Sums of squares for the gap of a 4-state chain with a matrix-product ground state

On an infinite chain with the states |0⟩, |1⟩, |2⟩, |3⟩, Ω has amplitudes ⋯A(s₁)A(s₂)⋯, where
A(0) = [[1,0], [−1,−1]]
A(1) = [[0,1], [1,1]]
A(2) = [[1,−1], [0,0]]
A(3) = [[1,1], [0,−1]]
In H = Σhᵢ, each h projects 2 adjacent sites on the kernel of their density matrix in Ω. Bound the bulk gap Δ.

All bounds are rounded outwards (lower ones down, upper ones up). The percentage width comes from the printed bounds, as does the factor after “at least”, which is rounded down.

The entries of A(s₁)A(s₂) give the 2-site states that occur in Ω:
(1,1): |00⟩ + |02⟩ + |03⟩ − |10⟩ + |11⟩ + 2|20⟩ − |21⟩ + |22⟩ + |23⟩ + |31⟩ + |32⟩ + |33⟩
(1,2): |01⟩ − |02⟩ + |03⟩ − |10⟩ + |11⟩ − |13⟩ + |20⟩ − |22⟩ + 2|23⟩ − |30⟩ + 2|31⟩ − |32⟩
(2,1): −|01⟩ − |02⟩ − |03⟩ + |11⟩ + |12⟩ + |13⟩ + |30⟩ − |31⟩
(2,2): |00⟩ − 2|01⟩ + |02⟩ − |10⟩ + 2|11⟩ − |12⟩ + |30⟩ − |31⟩ + |33⟩
They span 4 of 16 dimensions. Products of length 1 span all 2×2 matrices and 2 sites have exactly 4 zero-energy states. So on any longer stretch those differ only by their end indices, and Ω is the infinite chain's only one. The range of h is the orthogonal complement, spanned by these vectors:
|00⟩ − |33⟩
|22⟩ − |32⟩
|00⟩ − |03⟩ − |30⟩
|01⟩ − |10⟩ − |31⟩
|01⟩ + |11⟩ − |23⟩
|02⟩ + |12⟩ − |22⟩
|03⟩ + |13⟩ + |21⟩
|20⟩ − |22⟩ − |23⟩
|00⟩ + |01⟩ + |21⟩ + |30⟩
|00⟩ + |03⟩ + |12⟩ − |20⟩
|00⟩ + |10⟩ − |21⟩ − |22⟩
|00⟩ + |13⟩ − |20⟩ + |31⟩

The transfer map E(X) = ΣA(s)XA(s)ᵀ is [[3,0,0,3], [−1,−2,1,0], [−1,1,−2,0], [2,2,2,3]] on X₁₁,X₁₂,X₂₁,X₂₂. From (x + 3)(x − 5)(x² − 3) = 0 its top eigenvalue is λ = 5, with left eigenvector L = [[2,1], [1,3]] and right R = [[6,−1], [−1,4]]. The next in modulus is −3, so the correlation length is 1.96.

One site has density matrix [[26,−24,12,12], [−24,38,−8,1], [12,−8,24,9], [12,1,9,22]]/110. A single mode Σₓe^(ikx)(Oₓ − ⟨O⟩)Ω is orthogonal to Ω, so Δ is at most its energy f/S, where f and S are the Fourier sums over all x of ⟨O₀†HOₓ⟩ and of the connected Cₓ = ⟨O₀†Oₓ⟩. Cₓ and S come from unrounded values. The 9 best distinct bounds from the |s⟩⟨t|, with k the best multiple of π/2 or π/3 for each O:
O | ⟨O⟩ | C₀, C₁, C₂ | f | k | S | Δ ≤
|0⟩⟨3| | 6/55 | 569/3025, −113/3025, 23/1210 | 0.2637 − 0.02383 cos k | π | 0.3608 | 0.797
|1⟩⟨1| | 19/55 | 684/3025, 29/605, 7/605 | 0.301 + 0.0607 cos k | 0 | 0.361 | 1.01
|1⟩⟨2| | −4/55 | 644/3025, −109/6050, 93/30250 | 0.264 − 0.0154 cos k | π | 819/3025 | 1.04
|1⟩⟨3| | 1/110 | 0.200, −97/2420, 0.0290 | 0.2244 + 0.02030 cos k | π | 0.4313 | 0.474
|2⟩⟨1| | −4/55 | 0.340, −109/6050, 93/30250 | 0.395 + 0.0118 cos k | π | 0.398 | 0.963
|2⟩⟨2| | 12/55 | 516/3025, −12/3025, 0.0135 | 0.180 − 0.0149 cos k | 0 | 0.192 | 0.860
|2⟩⟨3| | 9/110 | 0.193, −0.0176, 29/12100 | 0.2128 − 0.01774 cos k | π | 0.2574 | 0.896
|3⟩⟨0| | 6/55 | 679/3025, −113/3025, 23/1210 | 0.320 + 0.0125 cos k | π | 0.397 | 0.775
|3⟩⟨1| | 1/110 | 0.345, −97/2420, 0.0290 | 0.467 + 0.0564 cos k | π | 0.577 | 0.712
Optimizing a plane wave of one tensor B that replaces the A's on 1, 2, 3, 4 sites (12, 48, 192, 768 parameters, 4 s) gives Δ ≤ 0.0981, 0.0936, 0.0934, 0.0934 at k = π.

Lower bounds. Let εₘ be the least nonzero level of m consecutive terms with open ends. Terms more than 1 apart commute, so their products are ≥ 0, and ‖h‖ ≤ 1. Squaring the block and adding its translates, as Knabe did, then gives Δ ≥ (mεₘ − 1)/(m − 1), which no length below makes positive. More flexibly, a semidefinite program makes Σᵢⱼhᵢhⱼ/(m − |i − j|) − γΣhᵢ/m + Y⊗1 − 1⊗Y ≥ 0 on the block, where Y acts on the excited states of m − 1 terms, within each class of strings that they connect. Over all translates Y cancels and only distant products are missing, so H² ≥ γH and Δ ≥ γ.
m | largest matrix | εₘ ≥ | unknowns in Y | γ | seconds
2 | 64 | 0.2328 | 78 | fails (≈ −0.064) | 0.07
3 | 256 | 0.2189 | 1830 | 0.0848 | 5

What mattered at m = 3. Each version of that inequality is limited by a worst block state (uncertified), whose products at distance 0, 1, … add up to about the best γ, in units of its energy. With Y = 0 it has 20, 51, 29% of its energy on successive terms, whereas Y forces equal shares.
version | products by distance | γ
Y = 0 | 1.000, −1.180, 0.028 | none
no products beyond distance 1 | 1.000, −1.022 | none
full | 1.0000, −0.9454, 0.0303 | 0.0848

So 0.0848 ≤ Δ ≤ 0.0934, a width of 9.2% of the upper bound. The level ε₃ exceeds Δ by a factor of at least 2.3. A ring of 7 sites has gap 0.160 (uncertified), but these bounds are for the infinite chain.